Ground-state bootstrap of a soft mode with two components

On the whole of ℝ², with ħ = 1, H = ½(p_x² + p_y²) + V and
  V = 3(x² + y²) + (x² + y²)² + 0.25x²y² + 0.25(x² + y²)³ + 3(x³ − 3xy²).
Bound the ground energy E₀ on both sides.

Bounds, including derived ones, are rounded outwards (lower ones down, upper ones up). Widths, growth factors and percentages come from the printed numbers, and keep two significant digits.

Expanded, V = 0.25x⁶ + 0.75x⁴y² + 0.75x²y⁴ + 0.25y⁶ + x⁴ + 2.25x²y² + y⁴ + 3x³ − 9xy² + 3x² + 3y². The ground state is invariant under y → −y. The partial derivatives of V are
  V_x = 1.5x⁵ + 3x³y² + 1.5xy⁴ + 4x³ + 4.5xy² + 9x² − 9y² + 6x
  V_y = 1.5x⁴y + 3x²y³ + 1.5y⁵ + 4.5x²y + 4y³ − 18xy + 6y
Stationarity, ⟨[H, O]⟩ = 0, gives
  O = xp_x: ⟨p_x²⟩ = 1.5⟨x⁶⟩ + 3⟨x⁴y²⟩ + 1.5⟨x²y⁴⟩ + 4⟨x⁴⟩ + 4.5⟨x²y²⟩ + 9⟨x³⟩ − 9⟨xy²⟩ + 6⟨x²⟩
  O = yp_y: ⟨p_y²⟩ = 1.5⟨x⁴y²⟩ + 3⟨x²y⁴⟩ + 1.5⟨y⁶⟩ + 4.5⟨x²y²⟩ + 4⟨y⁴⟩ − 18⟨xy²⟩ + 6⟨y²⟩
  O = p_x: 1.5⟨x⁵⟩ + 3⟨x³y²⟩ + 1.5⟨xy⁴⟩ + 4⟨x³⟩ + 4.5⟨xy²⟩ + 9⟨x²⟩ − 9⟨y²⟩ + 6⟨x⟩ = 0
So E₀ = ⟨ε⟩, with ε = x⁶ + 3x⁴y² + 3x²y⁴ + y⁶ + 3x⁴ + 6.75x²y² + 3y⁴ + 7.5x³ − 22.5xy² + 6x² + 6y².

Every state has ⟨O†O⟩ ≥ 0, and the ground state also has ⟨O†[H, O]⟩ ≥ 0, as O cannot lower its energy. For O = ∂_x + W, with a polynomial W, these are ⟨P⟩ ≥ 0 and ⟨N⟩ ≥ 0, where
  P = xV_x + W² − W_x, N = ½V_xx − 2WV_x + 0.5|∇W|², and likewise in the other variables.

From below:
  O = ∂_x + 2.6x + x² − y² + 0.3x³ + 0.3xy²: P₁ = 1.59x⁶ + 3.18x⁴y² + 1.59x²y⁴ + 0.6x⁵ − 0.6xy⁴ + 6.56x⁴ + 4.06x²y² + y⁴ + 14.2x³ − 14.2xy² + 11.86x² − 0.3y² − 2x − 2.6
  O = ∂_y + 2.6y − 2.1xy + 0.3x²y + 0.3y³: P₂ = 1.59x⁴y² + 3.18x²y⁴ + 1.59y⁶ − 1.26x³y² − 1.26xy⁴ + 10.47x²y² + 5.56y⁴ − 28.92xy² − 0.3x² + 11.86y² + 2.1x − 2.6
  ε − 0.5P₁ − 0.5P₂ = 0.205x⁶ + 0.615x⁴y² + 0.615x²y⁴ + 0.205y⁶ − 0.3x⁵ + 0.63x³y² + 0.93xy⁴ − 0.28x⁴ − 0.515x²y² − 0.28y⁴ + 0.4x³ − 0.94xy² + 0.22x² + 0.22y² − 0.05x + 2.6
This equals 2.594 + Σ vᵀGv, where the positive pivots of G's Gaussian elimination show that it is a sum of squares:
  v = (xy², x³, y², x², x, 1), G = [0.255, 0.1675, 0.14, −0.151, −0.229, 0.0176; 0.1675, 0.205, 0.129, −0.15, −0.214, 0.0224; 0.14, 0.129, 0.106, −0.113, −0.1576, 0.013; −0.151, −0.15, −0.113, 0.148, 0.1776, −0.019; −0.229, −0.214, −0.1576, 0.1776, 0.258, −0.025; 0.0176, 0.0224, 0.013, −0.019, −0.025, 0.006], pivots ≈ 0.26, 0.095, 0.015, 0.024, 0.0060, 0.0024
  v = (y³, x²y, xy, y), G = [0.205, 0.18, 0.325, −0.193; 0.18, 0.28, 0.337, −0.201; 0.325, 0.337, 0.571, −0.33; −0.193, −0.201, −0.33, 0.194], pivots ≈ 0.21, 0.12, 0.034, 7.8×10⁻⁴
Hence E₀ ≥ 2.594.

From above:
  O = ∂_x + 4.9x + 0.1xy²: N₃ = −0.3x⁶y² − 0.6x⁴y⁴ − 0.3x²y⁶ − 14.7x⁶ − 30.2x⁴y² − 15.6x²y⁴ − 1.8x³y² + 1.8xy⁴ − 35.45x⁴ − 40.78x²y² + 0.755y⁴ − 88.2x³ + 88.2xy² − 52.8x² + 2.74y² + 9x + 15.005
  O = ∂_y + 5y − 0.1x²y: N₄ = 0.3x⁶y² + 0.6x⁴y⁴ + 0.3x²y⁶ − 14.1x⁴y² − 29.2x²y⁴ − 15y⁶ − 3.6x³y² + 0.755x⁴ − 39.28x²y² − 36.25y⁴ + 180xy² + 1.75x² − 54y² − 9x + 15.5
  −ε − 0.09N₃ − 0.09N₄ = 0.323x⁶ + 0.987x⁴y² + 1.032x²y⁴ + 0.35y⁶ + 0.486x³y² − 0.162xy⁴ + 0.12255x⁴ + 0.4554x²y² + 0.19455y⁴ + 0.438x³ − 1.638xy² − 1.4055x² − 1.3866y² − 2.74545
This equals −4.4 + Σ vᵀGv:
  v = (xy², x³, y², x², x, 1), G = [1.318, −0.1515, −0.081, 0.138, −0.133, −0.596; −0.1515, 0.323, 0.105, 0, −0.353, 0.111; −0.081, 0.105, 0.85055, 0.5947, −0.223, −0.9098; 0.138, 0, 0.5947, 0.82855, 0.108, −1.01; −0.133, −0.353, −0.223, 0.108, 0.6145, 0; −0.596, 0.111, −0.9098, −1.01, 0, 1.65455], pivots ≈ 1.3, 0.31, 0.82, 0.37, 0.0044, 0.086
  v = (y³, x²y, y), G = [0.35, −0.143, −0.328; −0.143, 1.29, −0.234; −0.328, −0.234, 0.433], pivots ≈ 0.35, 1.2, 0.016
Hence E₀ ≤ 4.4.

Give weight 1 to x and y and weight 3 to each momentum. Both conditions, for all O up to a total weight, and stationarity, for products of two such O, form a semidefinite program in the moments. Its least and greatest ⟨H⟩ bound E₀, and its duals are checked exactly. The width between the bounds is relative to the zero-point energy, E₀ − min V ≈ 2.68.

constraints | free moments | lower | upper | width | seconds
⟨V⟩ with position moments only | 15 | −0.0001 | none | — | 0.01
weight 3, without ⟨O†[H, O]⟩ ≥ 0 | 14 | 2.611 | none | — | 0.02
weight 3 (12 operators) | 19 | 2.611 | 3.94 | 0.50 | 0.04
weight 4 (21 operators) | 34 | 2.6748 | 2.693 | 0.0068 | 0.1
weight 5 (33 operators) | 52 | 2.67805 | 2.67938 | 5.0×10⁻⁴ | 0.3
weight 6 (51 operators) | 70 | 2.6785121 | 2.678556 | 1.6×10⁻⁵ | 0.9
weight 7 (75 operators) | 97 | 2.67851362 | 2.67851365 | 1.1×10⁻⁸ | 3

Trial states give E₀ ≤ 2.757 (Hartree product) and E₀ ≤ 2.67851363 (44 oscillator states a variable). The bootstrap's upper bound passes the first at weight 4.

With constraints left out at weight 5, each bound's distance from the opposite end of the best interval, [2.67851362, 2.67851363], grows by the factor in brackets:

restriction | lower | upper
momenta appear in no product | 2.6745 (×8.7) | 3.31 (×730)
no O above weight 3 mixes variables | 2.667 (×25) | 2.94 (×300)
⟨O†[H, O]⟩ ≥ 0 only to weight 4, stationarity kept | 2.67777 (×1.6) | 2.6841 (×6.4)
no O of weight 5 acts on x | 2.6766 (×4.1) | 2.690 (×13)
no O of weight 5 acts on y | 2.6763 (×4.8) | 2.690 (×13)

The same constraints bound other means. The further columns are uncertified.

mean of | certified at weight 5 | a loose optimum at weight 3, without ⟨O†[H, O]⟩ ≥ 0 | Hartree product state
x | [−0.00153, −0.00063] | −0.0016 | 0.0050
x² | [0.18050, 0.18109] | 0.20 | 0.17
y² | [0.18001, 0.18064] | 0.20 | 0.16
x²y² | [0.03194, 0.03219] | 0.031 | 0.027
x⁴ | [0.09678, 0.09754] | 0.094 | 0.084
p_x² | [1.4821, 1.4841] | 1.41 | 1.52

The covariance of x² and y² is in [−0.00078, −0.00030], so they are anticorrelated. O = y + 0.5xy − 0.04x²y − 0.04y³ has zero mean, ⟨O[H, O]⟩ ≤ 0.5156 and ⟨O²⟩ ≥ 0.1951, so E₁ − E₀ ≤ 2.643 (diagonalization gives 2.623). A Gaussian with variances 0.16 and 0.16 gives E₀ ≤ 2.783, above the best upper bound by 3.9% of the zero-point energy.